A local energy with a node for a quadratic-plus-quartic potential in three dimensions

(a) A particle in three dimensions has H = −∇² + V with V = 2r⁴ − 4r² (ħ²/2m = 1). E₀ < E₁ < … are its levels with angular momentum ℓ = 2. Bound the excited level E₁.
(b) As in (a), with V = 4r⁴ − 4r².
(c) As in (a), with V = 9r⁴ − 4r².

Bounds are rounded outwards (lower ones down, upper ones up). Gaps and percentages come from the rounded numbers as printed.

(a) Writing ψ = r²Yf(r), with Y a spherical harmonic, makes f a radial function in 7 dimensions, with ∇²f = f″ + 6f′/r and weight r⁶.

Let ξ = P exp(−∫W dr) have one node. States that vanish at ξ's node form a subspace of codimension one, on which Barta's argument works on each side, so E₁ ≥ inf U with U = Hξ/ξ = V + div W − W² + (2WP′ − ∇²P)/P and div W = W′ + 6W/r. W is chosen to cancel the pole, and primes mean d/dr.

Take P = r² − 3/2 and W = 7r/3. Then
  2WP′ − ∇²P = 28r²/3 − 14 = (28/3)(r² − 3/2)
  V + div W − W² = 2r⁴ − 85r²/9 + 49/3
  U = 2r⁴ − 85r²/9 + 77/3
  U − 29/2 = 2r⁴ − 85r²/9 + 67/6 = 2(r² − 85/36)² + 11/648 ≥ 0
so E₁ ≥ 29/2 = 14.5.

Upper bound. The eigenvalues of H on any two-dimensional subspace, its Ritz values, lie above E₀ and E₁ in turn. Take φ = r e^(−3r²/2) and the orthogonal χ = (r² − 3/2)φ. Matrix elements are taken as (g, Hh) = ∫(g′h′ + Vgh). Averaging over the normalized φ², ⟨rⁿ⁺²⟩/⟨rⁿ⟩ = (n + 9)/6, so ⟨1/r²⟩ = 6/7, ⟨r²⟩ = 3/2, ⟨r⁴⟩ = 11/4, ⟨r⁶⟩ = 143/24 and ⟨r⁸⟩ = 715/48. Then
  (φ, Hφ) = ⟨2r⁴ + 5r² − 6 + 1/r²⟩ = 11/2 + 15/2 − 6 + 6/7 = 55/7
  (φ, Hχ) = ⟨2r⁶ + 2r⁴ − 39r²/2 + 12 − 3/(2r²)⟩ = 143/12 + 11/2 − 117/4 + 12 − 9/7 = −47/42
  (χ, Hχ) = ⟨2r⁸ − r⁶ − 57r⁴/2 + 225r²/4 − 45/2 + 9/(4r²)⟩ = 715/24 − 143/24 − 627/8 + 675/8 − 45/2 + 27/14 = 389/42
  ‖χ‖² = ⟨r⁴ − 3r² + 9/4⟩ = 11/4 − 9/2 + 9/4 = 1/2
The Ritz values solve (E − 55/7)(E − 389/21) = 2209/882, so E₀ ≤ 277/21 − √((16/3)² + 2209/882) < 7.63 and E₁ ≤ 277/21 + √((16/3)² + 2209/882) < 18.76.

So 14.50 ≤ E₁ ≤ 18.76, a gap of 39% of the spacing E₁ − E₀ (11.0). Numerically (uncertified) E₁ ≈ 18.558. On the same scale the lower bound misses it by 37%, and the upper by 1.8%.

(b) Take P = r² − 1 and W = 7r/2. Then
  2WP′ − ∇²P = 14r² − 14 = 14(r² − 1)
  V + div W − W² = 4r⁴ − 65r²/4 + 49/2
  U = 4r⁴ − 65r²/4 + 77/2
  U − 175/8 = 4r⁴ − 65r²/4 + 133/8 = 4(r² − 65/32)² + 31/256 ≥ 0
so E₁ ≥ 175/8 > 21.87.

Upper bound. Take φ = r e^(−2r²) and the orthogonal χ = (r² − 9/8)φ. Averaging over the normalized φ², ⟨rⁿ⁺²⟩/⟨rⁿ⟩ = (n + 9)/8, so ⟨1/r²⟩ = 8/7, ⟨r²⟩ = 9/8, ⟨r⁴⟩ = 99/64, ⟨r⁶⟩ = 1287/512 and ⟨r⁸⟩ = 19305/4096. Then
  (φ, Hφ) = ⟨4r⁴ + 12r² − 8 + 1/r²⟩ = 99/16 + 27/2 − 8 + 8/7 = 1437/112
  (φ, Hχ) = ⟨4r⁶ + 15r⁴/2 − 59r²/2 + 12 − 9/(8r²)⟩ = 1287/128 + 1485/128 − 531/16 + 12 − 9/7 = −183/224
  (χ, Hχ) = ⟨4r⁸ + 3r⁶ − 735r⁴/16 + 963r²/16 − 135/8 + 81/(64r²)⟩ = 19305/1024 + 3861/512 − 72765/1024 + 8667/128 − 135/8 + 81/56 = 27297/3584
  ‖χ‖² = ⟨r⁴ − 9r²/4 + 81/64⟩ = 99/64 − 81/32 + 81/64 = 9/32
The Ritz values solve (E − 1437/112)(E − 3033/112) = 3721/1568, so E₀ ≤ 2235/112 − √((57/8)² + 3721/1568) < 12.67 and E₁ ≤ 2235/112 + √((57/8)² + 3721/1568) < 27.25.

So 21.87 ≤ E₁ ≤ 27.25, a gap of 37% of the spacing E₁ − E₀ (14.4). Numerically (uncertified) E₁ ≈ 27.011. On the same scale the lower bound misses it by 36%, and the upper by 1.7%.

(c) Take P = r² − 3/4 and W = 14r/3. Then
  2WP′ − ∇²P = 56r²/3 − 14 = (56/3)(r² − 3/4)
  V + div W − W² = 9r⁴ − 232r²/9 + 98/3
  U = 9r⁴ − 232r²/9 + 154/3
  U − 263/8 = 9r⁴ − 232r²/9 + 443/24 = 9(r² − 116/81)² + 1/5832 ≥ 0
so E₁ ≥ 263/8 > 32.87.

Upper bound. Take φ = √r·e^(−5r²/2) and the orthogonal χ = (r² − 4/5)φ. Averaging over the normalized φ², ⟨rⁿ⁺²⟩/⟨rⁿ⟩ = (n + 8)/10, so ⟨1/r²⟩ = 5/3, ⟨r²⟩ = 4/5, ⟨r⁴⟩ = 4/5, ⟨r⁶⟩ = 24/25 and ⟨r⁸⟩ = 168/125. Then
  (φ, Hφ) = ⟨9r⁴ + 21r² − 5 + 1/(4r²)⟩ = 36/5 + 84/5 − 5 + 5/12 = 233/12
  (φ, Hχ) = ⟨9r⁶ + 69r⁴/5 − 159r²/5 + 21/4 − 1/(5r²)⟩ = 216/25 + 276/25 − 636/25 + 21/4 − 1/3 = −253/300
  (χ, Hχ) = ⟨9r⁸ + 33r⁶/5 − 1321r⁴/25 + 4369r²/100 − 26/5 + 4/(25r²)⟩ = 1512/125 + 792/125 − 5284/125 + 4369/125 − 26/5 + 4/15 = 2317/375
  ‖χ‖² = ⟨r⁴ − 8r²/5 + 16/25⟩ = 4/5 − 32/25 + 16/25 = 4/25
The Ritz values solve (E − 233/12)(E − 2317/60) = 64009/14400, so E₀ ≤ 1741/60 − √((48/5)² + 64009/14400) < 19.19 and E₁ ≤ 1741/60 + √((48/5)² + 64009/14400) < 38.85.

So 32.87 ≤ E₁ ≤ 38.85, a gap of 31% of the spacing E₁ − E₀ (19.5). Numerically (uncertified) E₁ ≈ 38.625. On the same scale the lower bound misses it by 30%, and the upper by 1.2%.